Lowest level of a polyomino of 15 squares with free and hard walls

A B · · ·
C D E · ·
F G H I J
K L M N O

In the union of these 15 unit squares, a particle has the energy ∫|∇ψ|² + ∮αψ², so that ∂ψ/∂n + αψ = 0 on the boundary. Here α = ∞ (hard, ψ = 0) along the bottom of KLMNO, the right of B and the right of E; and α = 0 (free, or Neumann) on every other wall. Bound the lowest eigenvalue λ, in the continuum. Where is the coarse lower bound's slack?

Bounds are rounded outwards (lower ones down, upper ones up). Gaps come from the printed bounds.

Along a straight run of squares, the energy per unit probability is at least the lowest level of an interval with the same length and end coefficients.

direction | runs | length | α at the ends | level ≥
along x | AB | 2 | 0, ∞ | 0.616
along x | CDE | 3 | 0, ∞ | 0.274
along x | FGHIJ, KLMNO | 5 | 0, 0 | 0
along y | ACFK, BDGL | 4 | 0, ∞ | 0.154
along y | EHM | 3 | 0, ∞ | 0.274
along y | IN, JO | 2 | 0, ∞ | 0.616

No square's two runs are cheaper than F's, so slicing gives λ ≥ 0.154.

From above, try a piecewise bilinear ψ with these corner values:

18 13  0  ·  ·  ·
17 13  0  0  ·  ·
14 11  6  0  2  2
 8  7  4  2  1  1
 0  0  0  0  0  0

Summed over A to O, ∫|∇ψ|² = (124 + 1014 + 112 + 574 + 144 + 178 + 154 + 112 + 12 + 6 + 340 + 204 + 64 + 16 + 6)/6 = 510 and ∫ψ² = (8434 + 2028 + 6862 + 2296 + 144 + 3688 + 1840 + 376 + 60 + 84 + 676 + 372 + 112 + 28 + 12)/36 = 2251/3. So λ ≤ 1530/2251 ≤ 0.6797.

Hersch's method gives each shared edge its own number p, and adds p∫ψ² over that edge to the energy on one side and −p∫ψ² on the other, which changes nothing in total. Each square then separates into intervals with these Robin coefficients at their ends (α at walls), and λ is at least the lowest square's level. The table gives each interval's two coefficients and its ground state, with rounded constants and coordinates measured within the square, and adds up the exact levels, each rounded down.

square | x ends: ground state | y ends: ground state | level ≥
A | (0, 0.61): cos(0.710x) | (0.04, 0): cos(0.199(1−y)) | 0.503 + 0.039 = 0.542
B | (−0.61, ∞): sin(1.04(1−x)) | (−0.45, 0): cosh(0.725(1−y)) | 1.082 − 0.527 = 0.555
C | (0, 0.41): cos(0.600x) | (0.25, −0.04): cos(0.432y − 0.52) | 0.359 + 0.186 = 0.545
D | (−0.41, 0.61): sinh(0.217(1−x) + 0.37) | (0.19, 0.45): cos(0.770y − 0.24) | −0.047 + 0.593 = 0.546
E | (−0.61, ∞): sin(1.04(1−x)) | (−0.46, 0): cosh(0.735(1−y)) | 1.082 − 0.540 = 0.542
F | (0, 0.23): cos(0.462x) | (0.87, −0.25): sin(0.576y + 0.59) | 0.213 + 0.332 = 0.545
G | (−0.23, 0.52): cos(0.394x + 0.53) | (0.82, −0.19): cos(0.625y − 0.92) | 0.155 + 0.390 = 0.545
H | (−0.52, 0.1): cosh(0.739(1−x) + 0.14) | (0.77, 0.46): cos(1.05y − 0.63) | −0.546 + 1.097 = 0.551
I | (−0.1, 0.07): cosh(0.193(1−x) + 0.38) | (0.73, 0): cos(0.763(1−y)) | −0.038 + 0.582 = 0.544
J | (−0.07, 0): cosh(0.268(1−x)) | (0.79, 0): cos(0.787(1−y)) | −0.072 + 0.619 = 0.547
K | (0, 0.2): cos(0.433x) | (∞, −0.87): sin(0.616y) | 0.187 + 0.380 = 0.567
L | (−0.2, 0.29): sin(0.176(1−x) + 0.55) | (∞, −0.82): sin(0.722y) | 0.031 + 0.520 = 0.551
M | (−0.29, 0.25): cosh(0.338(1−x) + 0.95) | (∞, −0.77): sin(0.812y) | −0.115 + 0.659 = 0.544
N | (−0.25, 0.06): cosh(0.468(1−x) + 0.13) | (∞, −0.73): sin(0.876y) | −0.219 + 0.767 = 0.548
O | (−0.06, 0): cosh(0.247(1−x)) | (∞, −0.79): sin(0.777y) | −0.062 + 0.604 = 0.542

Hence λ ≥ 0.542, set by A, E and O. Subdividing tightens this. Each row below uses the optimal p on its grid for the lower bound, and Rayleigh–Ritz with piecewise biquadratic functions for the upper one. Graded parts grow as 1:3:5:… from both ends.

parts per side | numbers p | functions | lower | upper | gap/upper | time
1 | 21 | 62 | 0.546 | 0.624 | 13% | 7 ms
2 equal | 102 | 246 | 0.565 | 0.615 | 8.1% | 20 ms
4 graded | 444 | 974 | 0.584 | 0.607 | 3.8% | 40 ms
8 graded | 1848 | 3870 | 0.5933 | 0.6026 | 1.5% | 0.1 s
16 graded | 7536 | 15422 | 0.5974 | 0.6012 | 0.63% | 0.8 s

With undivided squares, the best p makes all 15 levels equal, and their Lagrange multipliers act as probabilities. On the best trial state the 15 inequalities have a total slack of 0.6012 − 0.546 ≈ 0.055. The shares, uncertified, are:

square | multiplier | trial probability | slack
A | 24.4% | 26.9% | 0.7%
C | 21.5% | 24.0% | 1.3%
F | 12.4% | 13.9% | 0.7%
D | 10.9% | 9.8% | 43.3%
G | 8.0% | 7.6% | 2.9%
B | 6.4% | 6.8% | 13.1%
K | 2.3% | 2.6% | 0.1%
H | 3.5% | 2.3% | 14.4%
L | 1.6% | 1.6% | 0.5%
E | 2.4% | 1.4% | 16.1%
J | 2.2% | 1.0% | <0.1%
I | 2.4% | 1.0% | 6.2%
M | 0.9% | 0.6% | 0.6%
N | 0.6% | 0.3% | 0.1%
O | 0.5% | 0.2% | <0.1%